Bounds on the charge dispersion of a superconducting island with Josephson energy −20 cos φ − 1.6 cos 2φ − 2 cos 3φ − 4 cos 4φ

A superconducting island has H = 4(n − g)² + V in units of its charging energy e²/2C, with V = −20 cos φ − 1.6 cos 2φ − 2 cos 3φ − 4 cos 4φ. The phase φ has period 2π, and n = −i d/dφ counts Cooper pairs, with no cut-off. The offset charge is g. V has a local minimum of −27.6 at φ = 0; a local minimum of 16.4 at φ = π; local maxima of 18.5 at φ ≈ ±2.60. Bound the charge dispersion, Δ, which is the ground energy at g = ½ minus that at g = 0.

Bounds, including derived ones, are rounded outwards (lower ones down, upper ones up). The relative width of Δ's interval comes from the printed numbers.

Gauging g away makes ψ periodic at g = 0 and antiperiodic at g = ½. Let E₀ be the lowest periodic level, and E₊ and E₋ the lowest even and odd antiperiodic ones, so that Δ = min(E₊, E₋) − E₀. In z = cos φ, V = −32z⁴ − 8z³ + 28.8z² − 14z − 2.4. Each of these states has the sign of a known function G, so μₜ = ∫zᵗ Gψ dφ are moments of a positive measure (Handy and Bessis). Write (H − E)Gh = GR, with primes for d/dz. Then ∫GRψ = 0 for h = zᵗ is their recursion, and their Hankel minors are nonnegative.
For E₀, with G = 1 and μ₀ = 1:
  R = (4z² − 4)h″ + 4zh′ + (−32z⁴ − 8z³ + 28.8z² − 14z − 2.4 − E)h
  −32μₜ₊₄ − 8μₜ₊₃ + 28.8μₜ₊₂ − 14μₜ₊₁ + [0.8(5t² − 3) − E]μₜ − 4t(t − 1)μₜ₋₂ = 0
  μ₄ = (−12 − 5E − 70μ₁ + 144μ₂ − 40μ₃)/160
  μ₅ = (12 + 5E + 102μ₁ − 20Eμ₁ − 424μ₂ + 616μ₃)/640
  μ₆ = (−4124 − 385E − 5550μ₁ + 100Eμ₁ + 17928μ₂ − 400Eμ₂ − 11560μ₃)/12800
  μ₂μ₄ − μ₃² = (−12μ₂ − 5Eμ₂ − 70μ₁μ₂ + 144μ₂² − 40μ₂μ₃ − 160μ₃²)/160 ≥ 0
For E₊, with G = cos(φ/2) and μ₀ = 1:
  R = (4z² − 4)h″ + (8z − 4)h′ + (−32z⁴ − 8z³ + 28.8z² − 14z − 1.4 − E)h
  −32μₜ₊₄ − 8μₜ₊₃ + 28.8μₜ₊₂ − 14μₜ₊₁ + [0.2(20t² + 20t − 7) − E]μₜ − 4tμₜ₋₁ − 4t(t − 1)μₜ₋₂ = 0
  μ₄ = (−7 − 5E − 70μ₁ + 144μ₂ − 40μ₃)/160
  μ₅ = (−73 + 5E + 202μ₁ − 20Eμ₁ − 424μ₂ + 616μ₃)/640
  μ₆ = (−3339 − 385E − 9250μ₁ + 100Eμ₁ + 21528μ₂ − 400Eμ₂ − 11560μ₃)/12800
  μ₂μ₄ − μ₃² = (−7μ₂ − 5Eμ₂ − 70μ₁μ₂ + 144μ₂² − 40μ₂μ₃ − 160μ₃²)/160 ≥ 0
For E₋, with G = sin(φ/2) and μ₀ = 1:
  R = (4z² − 4)h″ + (8z + 4)h′ + (−32z⁴ − 8z³ + 28.8z² − 14z − 1.4 − E)h
  −32μₜ₊₄ − 8μₜ₊₃ + 28.8μₜ₊₂ − 14μₜ₊₁ + [0.2(20t² + 20t − 7) − E]μₜ + 4tμₜ₋₁ − 4t(t − 1)μₜ₋₂ = 0
  μ₄ = (−7 − 5E − 70μ₁ + 144μ₂ − 40μ₃)/160
  μ₅ = (87 + 5E + 202μ₁ − 20Eμ₁ − 424μ₂ + 616μ₃)/640
  μ₆ = (−4139 − 385E − 2850μ₁ + 100Eμ₁ + 21528μ₂ − 400Eμ₂ − 11560μ₃)/12800
  μ₂μ₄ − μ₃² = (−7μ₂ − 5Eμ₂ − 70μ₁μ₂ + 144μ₂² − 40μ₂μ₃ − 160μ₃²)/160 ≥ 0

An h with R > 0 contradicts this, and so excludes E. For G = 1 and E = −15.6,
  h = −z⁶ + 0.3z⁴ − 0.9z³ − 0.4z² − 1.03z − 0.14
  h′ = −6z⁵ + 1.2z³ − 2.7z² − 0.8z − 1.03
  h″ = −30z⁴ + 3.6z² − 5.4z − 0.8
  R = 32z¹⁰ + 8z⁹ − 38.4z⁸ + 40.4z⁷ − 128.56z⁶ + 6.04z⁵ + 156.96z⁴ − 67.224z³ − 15.692z² + 5.844z + 1.352
R is positive for −1 < z < 1, with minimum 0.045 at z ≈ 0.939. Here h changes sign at z ≈ −0.141. Kept only where h < 0, so that hR < 0, the test function is a trial state of energy below E, so E₀ < −15.6.
For G = cos(φ/2) and E = −17.4,
  h = z⁴ + 0.3z + 0.55
  h′ = 4z³ + 0.3
  h″ = 12z²
  R = −32z⁸ − 8z⁷ + 28.8z⁶ − 23.6z⁵ + 76z⁴ − 11.76z³ − 36.36z² − 0.5z + 7.6
R is positive for −1 < z < 1. As h > 0 too, the local energy E + R/h exceeds E, and E₊ > −17.4 (Barta).
The table has the best bounds found as more moments are used, each with an exactly checked h. Diagonalization guides the search for E.

moments up to | E₀ | E₊ | E₋ | Δ | seconds
z⁴ | [−27.7, 18.8] | [−26.7, 19.8] | [−26.7, 19.7] | ≤ 47.4 | 0.1
z⁶ | [−21.6, −5.7] | [−20.4, −7.4] | [−12.4, 2.9] | ≤ 14.2 | 0.09
z⁸ | [−17.6, −13.6] | [−17.1, −14.3] | [−3.8, 2.1] | ≤ 3.3 | 0.09
z¹⁰ | [−16.27, −15.71] | [−16.16, −15.81] | [−0.75, −0.10] | ≤ 0.46 | 0.1
z¹² | [−16.031, −15.965] | [−16.015, −15.979] | [−0.40, −0.291] | ≤ 0.052 | 0.1
z¹⁶ | [−15.99871, −15.99830] | [−15.99842, −15.99821] | [−0.33693, −0.33627] | ≤ 0.0005 | 0.2
z²⁰ | [−15.9985061, −15.9985048] | [−15.99832270, −15.99832214] | [−0.3365689, −0.3365668] | [0.00018210, 0.00018396] | 0.4
z²⁴ | [−15.998505441, −15.998505438] | [−15.998322432, −15.998322430] | [−0.336567786, −0.336567781] | [0.000183006, 0.000183011] | 0.6

The last interval for Δ has a width of 2.7×10⁻⁵ times its midpoint. At g = ½ the ground state is even about φ = 0 in this gauge, and the first excitation energy lies in [15.661754644, 15.661754651].

The same method gives Δ as the capacitance is scaled, with V and the unit of energy kept. The factors 2 and 3 were not tried, as diagonalization gives too small a Δ there.

factor | Δ
0.5 | [0.01404957, 0.01404982]
1 | [0.000183006, 0.000183011]